Five quantum particles joined as a network of 7 bonds: bounds from springs

Five distinguishable particles of mass 1, except that numbers 4 and 5 have mass 10, move in the three-dimensional continuum at zero total momentum. They are bonded along 12, 15, 23, 24, 25, 34, 45, and H = Σpᵢ²/2mᵢ + Σ_bonds v(r), with ħ = 1. Bound the ground-state energy E for v = ln r and v = r⁴.

Bounds are rounded outwards (lower ones down, upper ones up), and the constants in their formulas in the safe direction. Percentages come from the printed numbers.

If the kinetic energy is at least Σap², with each p conjugate to its bond, then E is at least the sum of the lowest levels e(a) of ap² + v. The naive split divides each particle's 1/2m equally among its bonds. Any springs kr²/2 on the bonds give a split that wastes nothing: if their ground state has ⟨r²⟩ = (3/2)D on a bond, then a = kD²/2 and p = Σₗ⟨rₗ·r⟩pₗ/⟨r²⟩ (optimized Hall–Post). In the tables D, a and e are rounded down in turn, and sums count each bond of a row. For k = 1 the normal modes' z = ω² solve (10z² − 24z + 7)(10z² − 62z + 69) = 0, and are 0.340, 1.45, 2.06, 4.75, so Σω = ΣD ≈ 5.40.
bonds | naive a | D | a
12, 23 | 1/4 + 1/8 = 3/8 | 1.06812 | 0.57044
15, 34 | 1/4 + 1/60 = 4/15 | 0.81219 | 0.32982
24, 25 | 1/8 + 1/60 = 17/120 | 0.65297 | 0.21318
45 | 1/60 + 1/60 = 1/30 | 0.33598 | 0.05644

For v = ln r, scaling gives e(a) ≥ 1.04433 + (ln a)/2. The best springs obey k ∝ 1/D, solved by iteration (0.04 s) and rounded.
bond | naive e | e at k = 1 | tuned k | D | a | e
12 (×2) | 0.5539 | 0.76365 | 0.17 | 2.31226 | 0.45445 | 0.64999
15 (×2) | 0.3834 | 0.48972 | 0.24 | 1.70604 | 0.34926 | 0.51836
24 (×2) | 0.0671 | 0.27152 | 0.35 | 1.15866 | 0.23493 | 0.32009
45 | −0.6563 | −0.39296 | 1 | 0.40191 | 0.08076 | −0.21381
Summing over bonds gives E ≥ 1.3525 (naive), 2.65682 (k = 1) and 2.76307 (tuned k). Parabolas α + 2.74 kr²/2 that touch v lie above it, so envelope theory gives Σα + (3/2)Σω ≤ −2.7789 + 4.2271 × √2.74, and E ≤ 4.2182. A Gaussian with variances sD has ⟨H⟩ ≤ 1.0568/s + 3.5 ln s + 3.6177, so E ≤ 2.9264 at s = 0.302. Write it as exp(−ρ²/4s). Any function of this hyperradius ρ sees at most −0.35227∇² + 7 ln ρ − 4.7797 in 12 dimensions, the operator that reproduces those terms, so E ≤ 2.8789. A sum of 50 Gaussians reaches 2.8167 (7.8 s).
Thus 2.76307 ≤ E ≤ 2.8167. Relative to ⟨T⟩ = 3.5, the three splits fall short by 42%, 4.6% and 1.5%, and the envelope misses by 40%. Tuning the springs closes 66% of the gap left at k = 1.

For v = r⁴, scaling gives e(a) ≥ 3.79967 a^(2/3). The best springs obey k ∝ D, solved by iteration (0.05 s) and rounded.
bond | naive e | e at k = 1 | tuned k | D | a | e
12 (×2) | 1.975 | 2.6134 | 1 | 1.12659 | 0.63460 | 2.8059
15 (×2) | 1.574 | 1.8138 | 0.79 | 0.89419 | 0.31583 | 1.7621
24 (×2) | 1.032 | 1.3559 | 0.68 | 0.76173 | 0.19727 | 1.2876
45 | 0.393 | 0.5590 | 0.4 | 0.45377 | 0.04118 | 0.4531
Summing over bonds gives E ≥ 9.555 (naive), 12.1252 (k = 1) and 12.1643 (tuned k). Parabolas α + 3.58 kr²/2 that touch v lie below it, so envelope theory gives Σα + (3/2)Σω ≥ −3.471 + 7.325 × √3.58, and E ≥ 10.388. A Gaussian with variances sD has ⟨H⟩ ≤ 1.8314/s + 82.560 s², so E ≤ 12.319 at s = 0.223. Functions of its hyperradius see at most −0.61047∇² + 0.49143 ρ⁴ in 12 dimensions, so E ≤ 12.261. A sum of 50 Gaussians reaches 12.210 (1.7 s).
Thus 12.1643 ≤ E ≤ 12.210. Relative to the best upper bound, the three splits fall short by 22%, 0.69% and 0.37%, and the envelope misses by 15%. Tuning the springs closes 46% of the gap left at k = 1.